Barta's bound for the XXZ model on a 19-site fragment of the simple cubic lattice

For 19 spins 1/2, H = Σ (SᵢˣSⱼˣ + SᵢʸSⱼʸ + 0.5 SᵢᶻSⱼᶻ) over 30 bonds: 1–3, 1–8, 2–3, 2–5, 2–10, 3–6, 3–11, 4–5, 4–12, 5–6, 5–13, 7–8, 7–10, 7–15, 8–11, 8–16, 9–10, 9–12, 9–17, 10–11, 10–13, 10–18, 12–13, 12–19, 14–15, 14–17, 15–16, 15–18, 17–18, 17–19. Bound the lowest energy E with total Sᶻ = 1/2, and the step from E to the lowest energy with Sᶻ = 3/2.

Bounds are rounded outwards (lower ones down, upper ones up) unless marked “about”, and the stars' minima are rounded down. Errors and the step's range come from the printed bounds.

Rotating the sublattice {3,5,8,10,12,15,17} by π about z (Marshall) makes every exchange element −1/2, so E ≥ min Hψ/ψ for any ψ > 0 on the 92,378 configurations with 9 spins down. If a counts antiparallel bonds, ψ = 1 has Hψ/ψ = 3.75 − 0.75a. As a is at most 26 and averages 30×2×9×10/(19×18) = 300/19, −15.75 ≤ E ≤ −8.092.

Take ψ = tᵃ with t = 1.2. Exchanging an antiparallel bond's spins adds −½t^(the change in a) to the diagonal energy. The worst configuration at 12 of the 21 values of a:
a | configurations | down spins of the worst | Hψ/ψ
26 | 15 | {1,3,4,5,8,10,12,15,17} | −2.75 − ½(4t⁻² + 8t⁻³ + 4t⁻⁴ + 4t⁻⁵ + 6t⁻⁷) ≥ −9.060
24 | 131 | {2,4,6,8,9,11,13,15,17} | −2.25 − ½(2 + 6t⁻¹ + 4t⁻² + 6t⁻³ + 4t⁻⁴ + 2t⁻⁵) ≥ −10.242
22 | 831 | {1,2,5,7,9,11,12,15,17} | −1.75 − ½(t + 2 + 8t⁻¹ + 8t⁻² + 3t⁻³) ≥ −10.330
21 | 1708 | {2,3,5,7,8,9,12,15,17} | −1.5 − ½(3t³ + 6t⁻¹ + 12t⁻²) ≥ −10.759
20 | 3681 | {3,5…9,12,15,17} | −1.25 − ½(2t⁵ + 8t⁻¹ + 10t⁻²) ≥ −10.544
18 | 9607 | {3,4,6,7,8,9,12,15,17} | −0.75 − ½(2t⁵ + t³ + 2t² + t + 1 + 4t⁻¹ + 7t⁻²) ≥ −10.740
16 | 14,544 | {1,2,3,5,9,12,14,15,16} | −0.25 − ½(t⁵ + 4t³ + 3t² + t + 2 + 2t⁻¹ + 3t⁻²) ≥ −10.586
14 | 11,367 | {6…14} | 0.25 − ½(2t⁵ + 4t³ + 4t² + 4) ≥ −10.575
12 | 4682 | {1,7…14} | 0.75 − ½(3t⁵ + t⁴ + 3t³ + 3t² + 2) ≥ −9.772
10 | 1050 | {1,4,7…13} | 1.25 − ½(4t⁵ + 2t⁴ + 2t³ + 2t²) ≥ −8.969
8 | 132 | {1,2,3,6…11} | 1.75 − ½(3t⁵ + t⁴ + 3t³ + t²) ≥ −6.332
6 | 6 | {1…6,8,11,16} | 2.25 − ½(4t⁵ + 2t⁴) ≥ −4.801
The other values of a give at least −10.610, so E ≥ −10.759. Raising t worsens the row a = 18, and lowering it a = 21. Numerically, those values of a hold 15% and 9.8% of the true state's weight.

For comparison, a star of d bonds with Sᶻ = m has its lowest level at −Δ/4 − ½√((d+1)²/4 + (Δ² − 1)m²) if |m| ≤ (d − 1)/2, where Δ = 0.5 is the zz coupling. Its polarized states, at Δd/4, lie higher. H is the sum of the stars of 4 and 6 bonds around {3,5,8,10,12,15,17}, with the minima −0.125 − ½√(2.5² − 0.75×0.5²) and −0.125 − ½√(3.5² − 0.75×0.5²), so E ≥ −6×1.357 − 1.862 = −10.004.

The eigenvector certifies −9.40061 ≤ E ≤ −9.40060. Barta's and Rayleigh's bounds, each optimized, with parameters counted after symmetry and errors relative to that upper end:
  tᵃ (1 parameter, 0.2 s): −10.755 (14%) and −9.199 (2.1%)
  a factor per bond and site (6 parameters, 0.3 s): −10.384 (10%) and −9.246 (1.6%)
  + pairs at distance 2 (14 parameters, 0.5 s): −9.934 (5.7%) and −9.367 (0.36%)
  + all pairs (21 parameters, 0.6 s): −9.748 (3.7%) and −9.388 (0.13%)
Rayleigh's best t is about 1.233, and at its unrounded value Barta's bound is about −11.4.

With 8 spins down, such functions give [−9.632, −9.181]. So by them alone the step lies between −9.632 + 9.388 = −0.244 and −9.181 + 9.748 = 0.567, which doesn't even show its sign. That sector's eigenvector certifies [−9.21107, −9.21106], and the two eigenvectors narrow the difference to [0.18953, 0.18955].